Three bosons in a row of four wells, in one dimension

Three bosons (ħ = m = 1) move in the continuum on the whole line, in the potential v(x) = −5 exp(−(x + 4.5)²/0.5625) − 5 exp(−(x + 1.5)²/0.5625) − 5 exp(−(x − 1.5)²/0.5625) − 5 exp(−(x − 4.5)²/0.5625). They have the Rydberg-dressed repulsion w(r) = 1/[1 + (r/2)⁶]. E is the lowest level, and E′ the second level.

Bounds, including those on v and orbital energies, are rounded outwards (lower ones down, upper ones up). Gaps come from the printed numbers.

Cutting the line at ±8 with Neumann conditions can only lower E, and v ≥ −0.001 outside. With one, two or three particles out there, their repulsion dropped and the rest bounded as below, the energy is at least −6.473 − 0.001 = −6.474, −3.248 − 2 × 0.001 = −3.250 or −3 × 0.001 = −0.003. So a lower bound for |x| < 8 holds on the whole line, up to −6.474.

Inside the cuts, orbitals 1 to 4 have energies of at least −3.248, −3.236, −3.220, −3.208. Dropping w gives E ≥ −3 × 3.248 = −9.744.

A preliminary trial state gives E ≤ −9.56. Bazley's inequality w ≥ P[P(w + c)⁻¹P]⁻¹P − c holds for any projection P and shift c > 0. If P keeps the orbital products with energy under the cutoff −9.56 + 3c, all others stay at or above −9.56, and a finite matrix gives the bound. Projected singly, the pairs in the orbitals (1,1,1), even or odd under exchange, would trade means for harmonic means:
pair | number | ⟨w⟩ | 1/⟨1/(w + 0.7)⟩ − 0.7
(1,1) even | 3 | 0.369 | 0.230
First order is about −9.744 + 3 × 0.369 ≈ −8.637. The cutoff −7.46 keeps 20 states and gives −9.579. The best trial state's main configurations in the first eight orbitals have these uncertified weights.
orbitals | energy | in that matrix's lowest state | in the best trial state
(1,1,3) | −2 × 3.248 − 3.220 = −9.716 | 0.2062 | 0.2054
(1,2,2) | −3.248 − 2 × 3.236 = −9.720 | 0.2006 | 0.2001
(3,3,3) | −3 × 3.220 = −9.660 | 0.1786 | 0.1806
(1,2,4) | −3.248 − 3.236 − 3.208 = −9.692 | 0.1307 | 0.1327
(1,1,1) | −3 × 3.248 = −9.744 | 0.1115 | 0.1081
(2,3,4) | −3.236 − 3.220 − 3.208 = −9.664 | 0.0674 | 0.0647
(2,2,3) | −2 × 3.236 − 3.220 = −9.692 | 0.0589 | 0.0599
all others | – | 0.0461 | 0.0485

Rayleigh–Ritz with walls at ±8 gives upper bounds, and gaps are relative to w's effect, 0.180.
c | cutoff | Neumann states | lower | upper | gap | time
0.7 | −7.46 | 20 | −9.579 | −9.556 | 13% | 30 ms
1.5 | −5.06 | 107 | −9.5657 | −9.5636 | 1.2% | 40 ms
3 | −0.56 | 463 | −9.56435 | −9.56421 | 0.078% | 0.10 s
5 | 5.44 | 1378 | −9.564268 | −9.564245 | 0.013% | 0.92 s
So −9.564268 ≤ E ≤ −9.564245. Removing particles in turn leaves two particles in [−6.47298, −6.47297], costing 3.091265 to 3.091298, then one particle in [−3.24741, −3.24740], costing 3.22556 to 3.22558.

The same method encloses the other states.
state | bound without w (inside the cuts) | main orbitals and weight | lower | upper | minus E
second level | −9.732 | (2,2,2), 26% | −9.536023 | −9.536000 | [0.028222, 0.028268]
third level | −9.720 | (1,1,1), 21% | −9.412172 | −9.412132 | [0.152073, 0.152136]

Other repulsions give:
w | E | E′ − E
0.1/[1 + (r/2)⁶] | [−9.69439, −9.69437] | [0.02015, 0.02018]
0.25/[1 + (r/2)⁶] | [−9.66644, −9.66642] | [0.02387, 0.02391]
0.5/[1 + (r/2)⁶] | [−9.63006, −9.63001] | [0.02593, 0.02603]
1.5/[1 + (r/2)⁶] | [−9.50279, −9.50255] | [0.02993, 0.03041]